Casimir bounds for Cu₉Ni as a polyhedron of 6 triangles, 3 quadrilaterals and 1 hexagon

Site 1 is Ni²⁺ (s = 1); sites 2…10 are Cu²⁺ (s = 1/2). H = Σ J Sᵢ·Sⱼ over 18 bonds (model values, cm⁻¹):
J = 100 on 2–3, 2–4, 2–6, 2–10, 3–4, 3–9, 4–5, 5–6, 5–7, 6–7, 6–10, 7–8, 8–9, 8–10, 9–10
J = 60 on 1–2, 1–6, 1–10
Bound E₀, the lowest of its 1536 energies, by splitting H into solvable pieces.

Bounds are rounded outwards (lower ones down, upper ones up). Gaps, the slack and its shares come from the printed numbers.

If H is a sum of pieces, E₀ is at least the sum of their lowest eigenvalues. S(A) sums the spins on the sites A, so S(A)² = Σ s(s+1) + 2Σ Sᵢ·Sⱼ. Two such spins of sizes a and b, coupled to c (written a ⊗ b → c), have S(A)·S(B) = [c(c+1) − a(a+1) − b(b+1)]/2. Images are under the 6 symmetries generated by (3 4)(5 9)(6 10)(7 8) and (2 6 10)(3 5 8)(4 7 9).

Minimizing each bond, E₀ ≥ −3×60×(1/2)×(1 + 1) − 15×100×(1/2)×(1/2 + 1) = −1305. That would need S₂·S(1,3,4,6,10) = −1 − 4×0.75 = −4, below its minimum −2.

A star is a site with some of its neighbours. A linear program shares the couplings among stars:
  50 S₂·S(1,3,4,6,10) ≥ −50×(1/2)×(3 + 1) = −100; likewise S₆·S(1,2,5,7,10) and S₁₀·S(1,2,6,8,9)
  10 S₁·S(2,6,10) ≥ −10×1×(3/2 + 1) = −25
  50 S₃·S(2,4,9) ≥ −50×(1/2)×(3/2 + 1) = −62.5; likewise S₄·S(2,3,5), S₅·S(4,6,7), S₇·S(5,6,8), S₈·S(7,9,10) and S₉·S(3,8,10)
Pairs in several pieces get their full J: 50 + 10 = 60 on 1–2; 2×50 = 100 on 2–3, 2–6, 3–4, 3–9 (and pairs equivalent by symmetry). So E₀ ≥ −3×100 − 25 − 6×62.5 = −700. No weights do better: ⟨Sᵢ·Sⱼ⟩ = −5/6 on 1–2, 1–6, 1–10; −0.25 on 2–3, 2–4, 3–9, 4–5, 5–6, 6–7, 7–8, 8–10, 9–10; −1/3 on 2–6, 2–10, 6–10; −0.75 on 3–4, 5–7, 8–9 obeys all such inequalities at this energy. But it makes S(1,2,6,10)² = 4.25 + 2×(−3×5/6 − 3×1/3) = −2.75, below its minimum 0.75.

Adding triangles and tetrahedra:
  30 S(1,2,6,10)² ≥ 30×(1/2)×(3/2) = 22.5
  50 S(2,3,4)² ≥ 50×(1/2)×(3/2) = 37.5; likewise S(5,6,7)² and S(8,9,10)²
  20 S(2,6,10)² ≥ 20×(1/2)×(3/2) = 15
  100 S₃·S₉ ≥ −100×(1/2)×(1/2 + 1) = −75; likewise S₄·S₅ and S₇·S₈
Pairs in several pieces get their full J: 60 + 40 = 100 on 2–6 (and pairs equivalent by symmetry). Subtract the squares' s(s+1) terms, 30×2 + 600×0.75 = 510. So E₀ ≥ 22.5 + 3×37.5 + 15 − 3×75 − 510 = −585. Bicliques such as S(1,2)·S(6,10) gain nothing.

S(A)², S(B)² and S(A)·S(B) commute, so mixed pieces are solvable too, bonded or not:
  7.2 S(2,6,10)·S(1,3,4,5,7,8,9) + 10.4 S(2,6,10)² + 1.4 S(1,3,4,5,7,8,9)² is least at 1/2 ⊗ 1 → 1/2: 7.2×(−1) + 10.4×0.75 + 1.4×2 = 3.4
  35.2 S₂·S(1,3,4,6,10) + 4.4 S(1,3,4,6,10)² is least at 1/2 ⊗ 2 → 3/2: 35.2×(−1.5) + 4.4×6 = −26.4 [3 images]
  −5.8 S₁·S(3,4,5,9) + 3.2 S(3,4,5,9)² is least at 1 ⊗ 0 → 1: −5.8×0 + 3.2×0 = 0 [3 images]
  −8 S(2,3)·S(5,7,8) + 2 S(2,3)² + 3.1 S(5,7,8)² is least at 1 ⊗ 1/2 → 3/2: −8×0.5 + 2×2 + 3.1×0.75 = 2.325 [6 images]
  15.6 S(3,4)·S(2,5,9) + 14.4 S(3,4)² + 3.4 S(2,5,9)² is least at 1 ⊗ 3/2 → 1/2: 15.6×(−2.5) + 14.4×2 + 3.4×3.75 = 2.55 [3 images]
  20.4 S₃·S(2,4,9) + 3.4 S(2,4,9)² is least at 1/2 ⊗ 3/2 → 1: 20.4×(−1.25) + 3.4×3.75 = −12.75 [6 images]
  −21.6 S₃·S(8,10) + 5.4 S(8,10)² is least at 1/2 ⊗ 1 → 3/2: −21.6×0.5 + 5.4×2 = 0 [6 images]
  −0.2 S₃·S₅ ≥ −0.2×(1/2)×(1/2) = −0.05; likewise S₃·S₈, S₄·S₇, S₄·S₉, S₅·S₈ and S₇·S₉
Pairs in several pieces get their full J: 35.2 + 2×8.8 + 7.2 = 60 on 1–2; 8.8 + 2.8 − 2×5.8 = 0 on 1–3; 35.2 + 20.4 + 15.6 + 10.8 + 7.2 + 6.8 + 4 = 100 on 2–3; 8.8 + 7.2 + 2×6.8 − 8 − 21.6 = 0 on 2–5; 2×35.2 + 20.8 + 8.8 = 100 on 2–6; 8.8 + 7.2 − 2×8 = 0 on 2–7; 28.8 + 2×20.4 + 8.8 + 6.4 + 2×6.2 + 2.8 = 100 on 3–4; 15.6 + 6.8 + 6.4 + 6.2 + 2.8 − 0.2 − 2×8 − 21.6 = 0 on 3–5; 6.8 + 6.4 + 2.8 − 2×8 = 0 on 3–7; 2×20.4 + 2×15.6 + 2×6.4 + 2×6.2 + 2.8 = 100 on 3–9 (and pairs equivalent by symmetry). Subtract the squares' s(s+1) terms, 453.6×0.75 + 14.6×2 = 369.4. So E₀ ≥ 3.4 − 3×26.4 + 6×2.325 + 3×2.55 − 6×12.75 − 6×0.05 − 369.4 = −500.4.

Any state's mean energy bounds E₀ from above. A collinear state with 2, 3, 5, 6, 8 down frustrates 1–10, 2–3, 2–6, 5–6, 9–10 and gives −2×30 − 11×25 + 4×25 + 30 = −205. In a coupled state Sᵢ acts as gᵢS(A) (projection theorem), with g = 1 at first. Joining A to B adds the energy K times the product S(A)·S(B), where K = Σ J gᵢgⱼ over the bonds between them:
  Align S(2,9) to 1: g = 1/2.
  Align S(6,8) to 1: g = 1/2.
  S(6,8) with S₇, 1 ⊗ 1/2 → 1/2: product (0.75 − 2 − 0.75)/2 = −1, K = 2×100×(1/2) = 100, energy −100; g scales by (2 − 1)/0.75 = 4/3 and −1/3.
  S₄ with S₅, 1/2 ⊗ 1/2 → 0: product (0 − 0.75 − 0.75)/2 = −0.75, K = 100, energy −75.
  S(2,9) with S₃, 1 ⊗ 1/2 → 1/2: product (0.75 − 2 − 0.75)/2 = −1, K = 2×100×(1/2) = 100, energy −100; g scales by (2 − 1)/0.75 = 4/3 and −1/3.
  S(2,3,9) with S(6,7,8), 1/2 ⊗ 1/2 → 1: product (2 − 0.75 − 0.75)/2 = 0.25, K = 2×100×(2/3)×(2/3) = 800/9, energy 200/9; g scales by 1/2 and 1/2.
  S(2,3,6,7,8,9) with S₁₀, 1 ⊗ 1/2 → 1/2: product (0.75 − 2 − 0.75)/2 = −1, K = 4×100×(1/3) = 400/3, energy −400/3; g scales by (2 − 1)/0.75 = 4/3 and −1/3.
  S₁ with S(2,3,6…10), 1 ⊗ 1/2 → 1/2: product (0.75 − 2 − 0.75)/2 = −1, K = 2×60×(4/9) + 60×(−1/3) = 100/3, energy −100/3.
So E₀ ≤ −2×100 − 75 + 200/9 − 400/3 − 100/3 = −3775/9, with S = 1/2 carried by S(1,2,3,6…10).

method | certified E₀ | relative gap to −457.65
18 bonds | ≥ −1305.00 | 185%
+ 106 stars | ≥ −700.00 | 53%
+ 8 triangles and tetrahedra | ≥ −585.00 | 28%
+ 6 bicliques | ≥ −585.00 | 28%
34 pieces as above | ≥ −500.40 | 9.3%
best mixed pieces found (0.2 s) | ≥ −499.27 | 9.1%
SDP, ⟨O†O⟩ ≥ 0 for O linear in the spins (10 moments, <0.1 s) | ≥ −705.86 | 54%
SDP, O quadratic (134 moments, 0.1 s) | ≥ −470.82 | 2.9%
collinear | ≤ −205.00 | 55%
coupled | ≤ −419.44 | 8.3%
diagonalization (blocks ≤ 117, <0.1 s) | −457.66 to −457.65 | 0

Uncertified ⟨Sᵢ·Sⱼ⟩, averaged over images, in one of the degenerate ground states (coupled state in brackets): −0.326 (−0.185) on 1–2, −0.194 (−0.278) on 2–3, −0.186 (−0.185) on 2–6, −0.172 (0.037) on 3–4, −0.584 (−0.583) on 3–9. The last split's slack, −457.65 + 500.4 = 42.75, divides among its pieces by how far their means in that state (from unrounded correlations) exceed their minima:
piece | mean | minimum | share with images
35.2 S₂·S(1,3,4,6,10) + 4.4 S(1,3,4,6,10)² | −23.07 | −26.4 | 23%
20.4 S₃·S(2,4,9) + 3.4 S(2,4,9)² | −11.53 | −12.75 | 17%
−21.6 S₃·S(8,10) + 5.4 S(8,10)² | 1.2 | 0 | 17%
−8 S(2,3)·S(5,7,8) + 2 S(2,3)² + 3.1 S(5,7,8)² | 3.44 | 2.325 | 16%
−5.8 S₁·S(3,4,5,9) + 3.2 S(3,4,5,9)² | 1.7 | 0 | 12%
15.6 S(3,4)·S(2,5,9) + 14.4 S(3,4)² + 3.4 S(2,5,9)² | 4.1 | 2.55 | 11%
7.2 S(2,6,10)·S(1,3,4,5,7,8,9) + 10.4 S(2,6,10)² + 1.4 S(1,3,4,5,7,8,9)² | 5.0 | 3.4 | 4%
−0.2 S₃·S₅ | −0.02 | −0.05 | <0.5%

Diagonalization finds S = 1/2 for the ground state. It puts other total spins, led by 3/2, above −401.14, so at least 56.51 cm⁻¹ higher.